The C3–C4 π bond order in NH₂CHCHCH₂ from energy bounds alone

C₃H₆N is the planar all-trans zigzag NH₂–CH–CH–CH₂, numbered 1 to 4 in that order. Its chain bonds lie in the yz plane at ±30° to +y, with the even atoms towards +z, and all its angles are 120°. It has N1–C2 = 1.38, C2–C3 = 1.40, C3–C4 = 1.39, N–H = 1.01 and C–H = 1.09 Å. Ĥ is the Coulomb Hamiltonian of 5 π electrons (26 more are frozen) in 4 orbitals: π₁² π₂² π₃¹ of Hartree–Fock (ROHF) in cc-pVDZ, and the virtual π combination closest to the STO-3G space. Its rounded integrals define a finite-basis problem, not the continuum one. Energies are in mEh, with totals counted from E(ROHF) = −171.486 Eh. The spin-averaged Fock levels are π₁ −490 (61% on N1), π₂ −357 (41% on C3), π₃ −45 (47% on C2) and π₄ 362 (48% on C3). Percentages are uncertified weights of orbitals on atoms and, below, of vectors in excitations i → a of the ROHF determinant (only the largest are listed).

ψ is the lowest of 20 ²A″ states (in Cs), and A is the C3–C4 π bond order, ½(u†v + v†u) summed over spin, for their atomic p_x orbitals u and v. Operators are projected on these states. Atomic orbitals are the valence STO-3G functions, projected on the active orbitals and Löwdin-orthogonalized. Enclose ⟨A⟩ in ψ from the concavity of the lowest energy of Ĥ + λA, using a sharp floor under the second level and these trial states, found anew at each λ in fixed orbitals: Ritz vectors in the Hartree–Fock determinant's Krylov spaces. Bounds are rounded outwards. Widths are taken from the printed bounds; other table entries, intermediate steps and diagnostics use unrounded values.

As exceptions, the worked example's bounds on ⟨A⟩, its δ, each λ* and ratios quoted in the text come from the printed numbers. The Ritz bound U is rounded up, and Temple's L down.

Shell by shell, ROHF gives 2×0.0596 (π₁) + 2×0.3655 (π₂) − 0.0858 (π₃) ≈ 0.764. A's spectrum lies between A₋ = −1 and A₊ = 1. With ψ as a trial state, the lowest ²A″ level of Ĥ + λ(A − 0.76) obeys E₀(λ) ≤ E₀(0) + λ(⟨A⟩ − 0.76). So ⟨A⟩ is enclosed by a Ritz bound U ≥ E₀(0) and Temple's L = E − σ²/(β − E) ≤ E₀(±λ), where E and σ are a trial state's mean energy and spread. β is the second level (at λ = 0, 60% π₂ → π₃) rounded down, and is proved by an untimed Cholesky factorization after lifting the lowest state. λ is in mEh.

Krylov 4 (4 functions) has U = −32.576. At λ = 20, L = −34.2581 − 16.098²/(109 + 34.2581) ≈ −36.068, so ⟨A⟩ ≥ 0.76 + (−36.068 + 32.576)/20 ≈ 0.58. At λ = −20, L = −31.4802 − 9.1893²/(129 + 31.4802) ≈ −32.007, so ⟨A⟩ ≤ 0.76 + (−32.576 + 32.007)/20 ≈ 0.74.
λ | E | σ | β | L | ⟨A⟩
−100 | −31.739 | 16.3 | 174 | −33.029 | ≤ 0.77
−50 | −30.762 | 9.42 | 146 | −31.264 | ≤ 0.74
−20 | −31.480 | 9.19 | 129 | −32.007 | ≤ 0.74
−10 | −31.961 | 10.2 | 124 | −32.631 | ≤ 0.77
−5 | −32.252 | 10.9 | 121 | −33.031 | ≤ 0.86
0 | −32.577 | 11.8 | 119 | −33.489 | –
5 | −32.939 | 12.7 | 116 | −34.021 | ≥ 0.47
10 | −33.338 | 13.7 | 114 | −34.619 | ≥ 0.55
20 | −34.258 | 16.1 | 109 | −36.068 | ≥ 0.58
50 | −38.121 | 24.8 | 95 | −42.759 | ≥ 0.55
100 | −49.158 | 41.9 | 74 | −63.410 | ≥ 0.45

Summed over excited states, the uncertified curvature −E₀″(0) is χ = 2×0.346²/152 (60% π₂ → π₃) + 2×0.122²/580 (45% π₁ → π₄) + 2×0.255²/676 (36% π₂² → π₃ π₄) + … ≈ 0.00193. If the uncertainty δ = U − L(0) = 0.913 and χ stayed constant, ±λ would give a width of 2δ/λ + χλ, which is least, 0.12, at λ* = √(1.826/0.00193) ≈ 31. Of the actual 0.16, rounding aside, about 51% comes from the errors of L, 26% from curvature and the rest from the error of U. Upper bounds E cannot replace L: doing so at λ = ±10 would claim [0.6839, 0.6984], and miss the true 0.6773.

For each trial space, trying round λ in a range set by λ*, the excitation gap and A's spread, and with the width in units of 0.0870, the distance from ROHF's 0.7643 to the uncertified true 0.6773:
trial | dimension | ms each | δ | λ* | best λ tried | lower | upper | width
ROHF | 1 | <0.1 | 170 | 420 | 200, −500 | A₋ | A₊ | 23
Krylov 2 | 2 | <0.1 | 17 | 130 | 100, −200 | 0.20 | 0.87 | 7.7
Krylov 4 | 4 | 0.1 | 0.91 | 31 | ±20 | 0.58 | 0.74 | 1.8
Krylov 6 | 6 | 0.2 | 0.16 | 13 | ±10 | 0.644 | 0.698 | 0.62
Krylov 8 | 8 | 0.2 | 0.019 | 4.4 | ±5 | 0.668 | 0.686 | 0.21

From Krylov 4 to Krylov 8, δ shrinks 48-fold and the width 8.9-fold. The ROHF value, 0.7643, is first excluded by Krylov 4, and Krylov 8 proves that correlation in this space lowers ⟨A⟩ by 0.078 to 0.097. Of the uncertified shift, −0.0870, changes of occupation (chiefly π₁ −0.014, π₂ −0.062, π₃ +0.006 and π₄ +0.070) supply −0.0475. The other −0.0395 is off-diagonal, A_pq times the density matrix, with its largest terms from π₂–π₃ (2×0.161×(−0.0647) ≈ −0.021), π₃–π₄ (2×0.250×(−0.0162) ≈ −0.0081) and π₁–π₂ (2×0.151×(−0.0265) ≈ −0.0080).

Varying N1–C2, with new orbitals but λ kept near its best value above, Krylov 8 gives:
N1–C2 | ROHF value | β − U | δ | λ | lower | upper
1.20 Å | 0.585 | 164 | 0.021 | ±5 | 0.593 | 0.612
1.38 Å | 0.764 | 152 | 0.019 | ±5 | 0.668 | 0.686
1.50 Å | 0.806 | 149 | 0.011 | ±5 | 0.683 | 0.698
1.70 Å | 0.828 | 148 | 0.0031 | ±2 | 0.6904 | 0.6976